A quantum dot of 24 unit cubes in three layers

Layer 1:
· · · ·
A B C ·
D E F ·
G H I J

Layer 2:
K · · ·
L M N ·
O P Q ·
R S T ·

Layer 3:
· · · ·
U V · ·
W X · ·
· · · ·

Layers are stacked along z, with x to the right and y up the page. Bound the lowest eigenvalue λ of the continuum −∇² in the union of A to X, with ψ = 0 on its surface. Where is the coarse lower bound's slack?

Bounds are rounded outwards (lower ones down, upper ones up). Gaps come from the printed bounds.

Enlarging the dot lowers λ, so the enclosing 4×4×3 box gives λ ≥ π²(1/16 + 1/16 + 1/9) ≥ 2.330. The ball of the same volume 24, with a radius just under 1.7895, lies lower too (Faber–Krahn), so λ ≥ π²/1.7895² ≥ 3.082. Along a wall-to-wall chord of length ℓ, the kinetic energy is at least π²/ℓ² per unit probability. Summed over the axis-parallel chords through a point, 1/ℓ² is 1/16 + 1/9 + 1/9 = 41/144 in L and O; 1/9 + 1/9 + 1/9 = 1/3 in A, B, D, E, M and P; 1/16 + 1/9 + 1/4 = 61/144 in G, H, I and R; 1/9 + 1/9 + 1/4 = 17/36 in C, F, N, Q, S and T; 1/9 + 1/4 + 1/4 = 11/18 in U, V, W and X; 1/16 + 1 + 1 = 33/16 in J and K. So λ ≥ 41π²/144 ≥ 2.810.

A plane section, which costs at least its own lowest level (certified separately), can replace two of the chords. Each cube then pays for its section and for the chord normal to it.

normal | sections and their lower bounds | a cheapest cube | λ ≥
x | ADGKLORUW 2.57; BEHMPSVX 2.72; CFINQT 3.56; J 19.73 | G: 2.57 + π²/16 | 3.18
y | ABCLMNUV, DEFOPQWX 2.72; GHIJRST 3.49; K 19.73 | L: 2.72 + π²/16 | 3.33
z | ABCDEFGHIJ, KLMNOPQRST 2.17; UVWX 4.93 | A: 2.17 + π²/9 | 3.26

The inscribed 3×3×2 box ABCDEFGHILMNOPQRST gives λ ≤ 17π²/36 ≤ 4.661. A better trial state mixes the normalized ground states of two boxes, each extended by zero: u₁ on ABCDEFGHILMNOPQRST (3×3×2, level 4.661) and u₂ on ABDELMOPUVWX (2×2×3, level 6.032). Where they overlap, (∫uᵢuⱼ, ∫∇uᵢ·∇uⱼ) is (0.532, 1.76) for u₁u₂. These are rounded to the safe side, and ψ = 5u₁ + 2u₂ has ∫ψ² ≥ 39.64 and ∫|∇ψ|² ≤ 175.853, so λ ≤ 4.437.

Hersch's method gives each shared face its own number p, and adds p∫ψ² over that face to the energy on one side and −p∫ψ² on the other, which changes nothing in total. Each cube then separates into intervals with these Robin coefficients at their ends (∞ at walls), and λ is at least the lowest cube's level. The table gives each interval's two coefficients and its ground state, with rounded constants and coordinates measured within the cube, and adds up the exact levels, each rounded down.

cube | x ends: ground state | y | z | level ≥
A | (∞, −0.4): sin(1.26x) | (−0.5, ∞): sin(1.17(1−y)) | (∞, −0.6): sin(1.05z) | 1.59 + 1.35 + 1.10 = 4.04
B | (0.4, 0.7): cos(0.995x − 0.38) | (−0.6, ∞): sin(1.05(1−y)) | (∞, −0.3): sin(1.35z) | 0.99 + 1.10 + 1.82 = 3.91
C | (−0.7, ∞): sin(0.921(1−x)) | (−0.5, ∞): sin(1.17(1−y)) | (∞, −0.3): sin(1.35z) | 0.84 + 1.35 + 1.82 = 4.01
D | (∞, −0.6): sin(1.05x) | (0.6, 0.5): cos(1.00y − 0.54) | (∞, −0.3): sin(1.35z) | 1.10 + 1.00 + 1.82 = 3.92
E | (0.6, 0.6): cos(1.04x − 0.52) | (0.6, 0.6): cos(1.04y − 0.52) | (∞, −0.3): sin(1.35z) | 1.08 + 1.08 + 1.82 = 3.98
F | (−0.6, ∞): sin(1.05(1−x)) | (0.5, 0.5): cos(0.960y − 0.48) | (∞, −0.2): sin(1.43z) | 1.10 + 0.92 + 2.05 = 4.07
G | (∞, −0.5): sin(1.17x) | (∞, −0.6): sin(1.05y) | (∞, −0.4): sin(1.26z) | 1.35 + 1.10 + 1.59 = 4.04
H | (0.5, 0.6): cos(1.00x − 0.46) | (∞, −0.6): sin(1.05y) | (∞, −0.3): sin(1.35z) | 1.00 + 1.10 + 1.82 = 3.92
I | (−0.6, 3.9): sin(0.671(1−x) + 0.17) | (∞, −0.5): sin(1.17y) | (∞, −0.1): sin(1.50z) | 0.44 + 1.35 + 2.26 = 4.05
J | (−3.9, ∞): sinh(3.90(1−x)) | (∞, ∞): sin(πy) | (∞, ∞): sin(πz) | −15.19 + 9.86 + 9.86 = 4.53
K | (∞, ∞): sin(πx) | (−3.9, ∞): sinh(3.90(1−y)) | (∞, ∞): sin(πz) | 9.86 − 15.19 + 9.86 = 4.53
L | (∞, −0.3): sin(1.35x) | (−0.4, 3.9): sin(0.931(1−y) + 0.23) | (0.6, 0.8): cos(1.12z − 0.49) | 1.82 + 0.86 + 1.24 = 3.92
M | (0.3, 1.1): cos(1.07x − 0.27) | (−0.4, ∞): sin(1.26(1−y)) | (0.3, 1.2): cos(1.10z − 0.27) | 1.14 + 1.59 + 1.20 = 3.93
N | (−1.1, ∞): sinh(0.553(1−x)) | (−0.5, ∞): sin(1.17(1−y)) | (0.3, ∞): sin(1.74(1−z)) | −0.31 + 1.35 + 3.03 = 4.07
O | (∞, −0.4): sin(1.26x) | (1.1, 0.4): cos(1.12y − 0.78) | (0.3, 1.1): cos(1.07z − 0.27) | 1.59 + 1.25 + 1.14 = 3.98
P | (0.4, 1): cos(1.09x − 0.35) | (1.1, 0.4): cos(1.12y − 0.78) | (0.3, 1.8): cos(1.22z − 0.24) | 1.19 + 1.25 + 1.48 = 3.92
Q | (−1, ∞): (1−x) | (0.7, 0.5): cos(1.04y − 0.59) | (0.2, ∞): sin(1.69(1−z)) | 1.08 + 2.85 = 3.93
R | (∞, −0.6): sin(1.05x) | (∞, −1.1): sinh(0.553y) | (0.4, ∞): sin(1.79(1−z)) | 1.10 − 0.31 + 3.20 = 3.99
S | (0.6, 0.8): cos(1.12x − 0.49) | (∞, −1.1): sinh(0.553y) | (0.3, ∞): sin(1.74(1−z)) | 1.24 − 0.31 + 3.03 = 3.96
T | (−0.8, ∞): sin(0.759(1−x)) | (∞, −0.7): sin(0.921y) | (0.1, ∞): sin(1.63(1−z)) | 0.57 + 0.84 + 2.66 = 4.07
U | (∞, −0.4): sin(1.26x) | (−0.3, ∞): sin(1.35(1−y)) | (−0.8, ∞): sin(0.759(1−z)) | 1.59 + 1.82 + 0.57 = 3.98
V | (0.4, ∞): sin(1.79(1−x)) | (−0.5, ∞): sin(1.17(1−y)) | (−1.2, ∞): sinh(0.790(1−z)) | 3.20 + 1.35 − 0.63 = 3.92
W | (∞, −0.5): sin(1.17x) | (∞, 0.3): sin(1.74y) | (−1.1, ∞): sinh(0.553(1−z)) | 1.35 + 3.03 − 0.31 = 4.07
X | (0.5, ∞): sin(1.84(1−x)) | (∞, 0.5): sin(1.84y) | (−1.8, ∞): sinh(1.68(1−z)) | 3.37 + 3.37 − 2.82 = 3.92

Hence λ ≥ 3.91, set by B, which beats the planes' 3.33. Subdividing tightens this. Each row below uses the optimal p on its grid for the lower bound, and Rayleigh–Ritz with piecewise triquadratic functions for the upper one. Graded parts grow as 1:3:5 from both ends.

parts per side | numbers p | functions | lower | upper | gap/upper | time
1 | 43 | 97 | 3.97 | 4.19 | 5.3% | 10 ms
2 equal | 460 | 1115 | 4.04 | 4.16 | 2.9% | 70 ms
4 equal | 4144 | 10519 | 4.095 | 4.145 | 1.2% | 1.2 s
4 graded | 4144 | 10519 | 4.105 | 4.142 | 0.89% | 1.5 s
6 graded | 14508 | 37427 | 4.121 | 4.140 | 0.46% | 24 s

With undivided cubes, the best p makes all 24 levels equal, and their Lagrange multipliers act as probabilities. On the best trial state the 24 inequalities have a total slack of 4.140 − 3.97 ≈ 0.17. The shares, uncertified, are:

cube | multiplier | trial probability | slack
P | 22.7% | 21.9% | 43.3%
E | 12.2% | 13.5% | 0.6%
M | 9.5% | 9.3% | 12.6%
O | 9.1% | 9.2% | 12.3%
B | 4.3% | 4.9% | 0.2%
D | 4.2% | 4.9% | 0.1%
Q | 4.6% | 4.5% | 2.9%
S | 4.6% | 4.5% | 2.8%
L | 4.7% | 4.5% | 8.2%
F | 3.8% | 3.8% | 0.4%
H | 3.6% | 3.8% | 0.2%
A | 1.6% | 1.9% | 0.3%
X | 2.3% | 1.7% | 6.2%
N | 1.7% | 1.7% | 1.5%
R | 1.6% | 1.6% | 1.5%
C | 1.3% | 1.3% | 0.1%
G | 1.2% | 1.3% | 0.1%
T | 1.3% | 1.2% | 0.2%
V | 1.6% | 1.2% | 1.6%
W | 1.6% | 1.2% | 1.7%
I | 1.2% | 1.2% | 1.9%
U | 1.2% | 0.9% | 0.3%
K | 0.1% | <0.1% | 0.8%
J | <0.1% | <0.1% | 0.2%